Metropolis dynamics of binary sequences without 1100 or 111

Each site of an infinite chain holds 0 or 1. There may be no string 1100 and no string 111. A configuration's weight has a factor 1/2 for each 1. Each site flips at the rate min(1, new weight/old weight). Bound the generator's gap Δ in equilibrium.

All bounds are rounded outwards (lower ones down, upper ones up). The percentage width comes from the printed bounds, as does the percentage after “at least”, which is rounded down.

Minus the generator is H = Σhᵢ, where hᵢ flips site i (the dot), and is a projector times the sum g of its two rates:
context | 0 → 1 | 1 → 0 | g
000·000 000·001 000·010 000·011 000·101 001·010 001·011 010·000 010·001 010·010 010·011 010·101 100·000 100·001 100·010 100·011 and 3 more | 1/2 | 1 | 3/2
Elsewhere its value is forced.
The moves connect all fillings of 4 or more sites, so only constants are invariant.

On 2 free sites (in parentheses) between fixed ones, the nonzero blocks of H are
000(00,01,10)000 (and 10 more with this spectrum): [[2,−1,−1], [−2,2,0], [−2,0,2]]/2, eigenvalues 0, 1, 2
000(00,01,10,11)010 (and 5 more with this spectrum): [[2,−1,−1,0], [−2,3,0,−1], [−2,0,3,−1], [0,−2,−2,4]]/2, eigenvalues 0, 3/2 (×2), 3
000(00,10)100 (and 19 more with this spectrum): [[1,−1], [−2,2]]/2, eigenvalues 0, 3/2

On 3 free sites, the slowest blocks of H are
000(000,001,010,100,101)000 (and 5 more with this spectrum): [[3,−1,−1,−1,0], [−2,3,0,0,−1], [−2,0,2,0,0], [−2,0,0,3,−1], [0,−2,0,−2,4]]/2, characteristic polynomial x(2x − 3)(x − 2)(4x² − 16x + 11), eigenvalues 0, (4 − √5)/2, 3/2, 2, (4 + √5)/2
000(000,001,010,011,100,101)010 (and 8 more with this spectrum): [[3,−1,−1,0,−1,0], [−2,4,0,−1,0,−1], [−2,0,3,−1,0,0], [0,−2,−2,4,0,0], [−2,0,0,0,3,−1], [0,−2,0,0,−2,4]]/2, eigenvalues 0, 1, 3/2, 2, 5/2, …
001(000,001,010,101)000 (and 5 more with this spectrum): [[2,−1,−1,0], [−2,3,0,−1], [−2,0,2,0], [0,−2,0,2]]/2, characteristic polynomial x(2x − 3)(2x² − 6x + 3), eigenvalues 0, (3 − √3)/2, 3/2, (3 + √3)/2
001(000,001,010,011,101)010 (and 3 more with this spectrum): [[2,−1,−1,0,0], [−2,4,0,−1,−1], [−2,0,3,−1,0], [0,−2,−2,4,0], [0,−2,0,0,2]]/2, characteristic polynomial x(2x − 3)(x − 2)(2x² − 8x + 5), eigenvalues 0, (4 − √6)/2, 3/2, 2, (4 + √6)/2

The transfer matrix on 000, 001, 010, 011, 100, 101, 110 is [[2,1,0,0,0,0,0], [0,0,2,1,0,0,0], [0,0,0,0,2,1,0], [0,0,0,0,0,0,2], [2,1,0,0,0,0,0], [0,0,2,1,0,0,0], [0,0,0,0,0,1,0]]/2. From x³(4x⁴ − 4x³ − 2x² − x + 1) = 0 its top eigenvalue is 1.395, with left vector (1, 0.5000, 0.5507, 0.2754, 0.3948, 0.2682, 0.1974) and right (1, 0.7897, 1, 0.2029, 1, 0.7897, 0.2831). Unrounded, these give P(0000) = 0.269, P(0001) = 0.106, P(0010) = 0.135, P(0011) = 0.0137, P(0100) = 0.148, P(0101) = 0.0585, P(0110) = 0.0210, P(1000) = 0.106, P(1001) = 0.0420, P(1010) = 0.0722, P(1011) = 0.00732, P(1101) = 0.0210, which add up to 1 before rounding.

Upper bounds. A test function Σₓe^(ikx)uₓ gives Δ ≤ f/S, its Dirichlet form over its variance, per site. Below, [w] is 1 where the string w occurs and 0 elsewhere. For u = [0] at k = π, f sums probability × rate × |change|² over one direction of each move that contributes: 00(1→0) 0.1482 × 1 × 1; 010(1→0) 0.05852 × 1 × 1; 1(1→0) 0.02098 × 1 × 1. S is the Fourier sum of the covariances at all distances, and both come from unrounded values. The best few distinct bounds from each length of string, with k the best multiple of π/2 or π/3 for each u:
u | mean | covariance at distance 0, 1, … | k | S | f | Δ ≤
[0] | 0.751 | 0.187, −0.0409, 0.0177 | π | 0.2724 | 0.2277 | 0.836
[01] | 0.228 | 0.176, −0.0519, 0.00667 | 2π/3 | 0.2487 | 0.2448 | 0.985
[10] | 0.228 | 0.176, −0.0519, 0.0203 | π | 0.3230 | 0.2716 | 0.841
[010] | 0.207 | 0.164, −0.0427, 0.0104 | π | 0.2724 | 0.2277 | 0.836
[100] | 0.148 | 0.126, −0.0220, −0.0220 | π | 0.1145 | 0.1379 | 1.21
[0100] | 0.148 | 0.126, −0.0220, −0.0220, 0.00534 | π | 0.1145 | 0.1379 | 1.21
Optimizing u on 4, 5, 6, 7, 9 sites (5, 9, 15, 26, 77 parameters, 0.1 s) gives Δ ≤ 0.732, 0.7250, 0.7246, 0.7241, 0.7239 at k = 13π/16, 19π/24, 19π/24, 19π/24, 19π/24.

Lower bounds. Let εₘ be the least nonzero level of m consecutive terms with the worst fixed boundary. Terms more than 3 apart commute, so their products are ≥ 0, and ‖h‖ ≤ 3/2. Squaring the block and adding its translates, as Knabe did, then gives Δ ≥ (mεₘ − 3² × 3/2)/(m − 3), which no length below makes positive. More flexibly, a semidefinite program makes Σᵢⱼhᵢhⱼ/(m − |i − j|) − γΣhᵢ/m + Y⊗1 − 1⊗Y ≥ 0 on the block, where Y acts on the excited states of m − 1 terms, within each class of strings that they connect. Over all translates Y cancels and only distant products are missing, so H² ≥ γH and Δ ≥ γ.
m | largest matrix | εₘ ≥ | that boundary | unknowns in Y | γ | seconds
4 | 11 | 0.5524 | 001…000 | 322 | 0.659 | 0.2
5 | 19 | 0.5524 | 110…000 | 1074 | 0.704 | 1
6 | 32 | 0.5524 | 011…000 | 3361 | 0.7172 | 9
7 | 56 | 0.5876 | 011…000 | – | not run | 0.04
8 | 96 | 0.5892 | 011…100 | – | not run | 0.1
9 | 165 | 0.6049 | 011…000 | – | not run | 0.4

What mattered at m = 5. Each version of that inequality is limited by a worst block state (uncertified), whose products at distance 0, 1, … add up to about the best γ, in units of its energy. With Y = 0 it has ≈0, 35, 7, 51, 7% of its energy on successive terms (averaged over degenerate states), whereas Y forces equal shares.
version | % of its energy in the leading contexts | products by distance | γ
Y = 0 | 100·000: 51, 101·010: 35, 010·000: 7, 000·000: 3, the rest: 4 | 1.5000, −0.4411, −0.9745, ≈0, ≈0 | 0.0844
no products beyond distance 3 | 000·000: 16, 100·000: 13, 010·000: 12, 000·101: 8, the rest: 51 | 1.500, −0.395, −0.174, −0.260 | 0.670
full | 000·000: 17, 100·000: 13, 010·000: 12, 100·101: 7, the rest: 51 | 1.500, −0.406, −0.205, −0.195, 0.010 | 0.704

So 0.7172 ≤ Δ ≤ 0.7239, a width of 0.93% of the upper bound. The level ε₉ ≤ 0.6050, with ≈0, ≈0, 32, 10, 48, 7, 1, 1, 1% of its energy on successive terms (averaged over its degenerate states), lies at least 15% below Δ: the ends put it inside the bulk gap.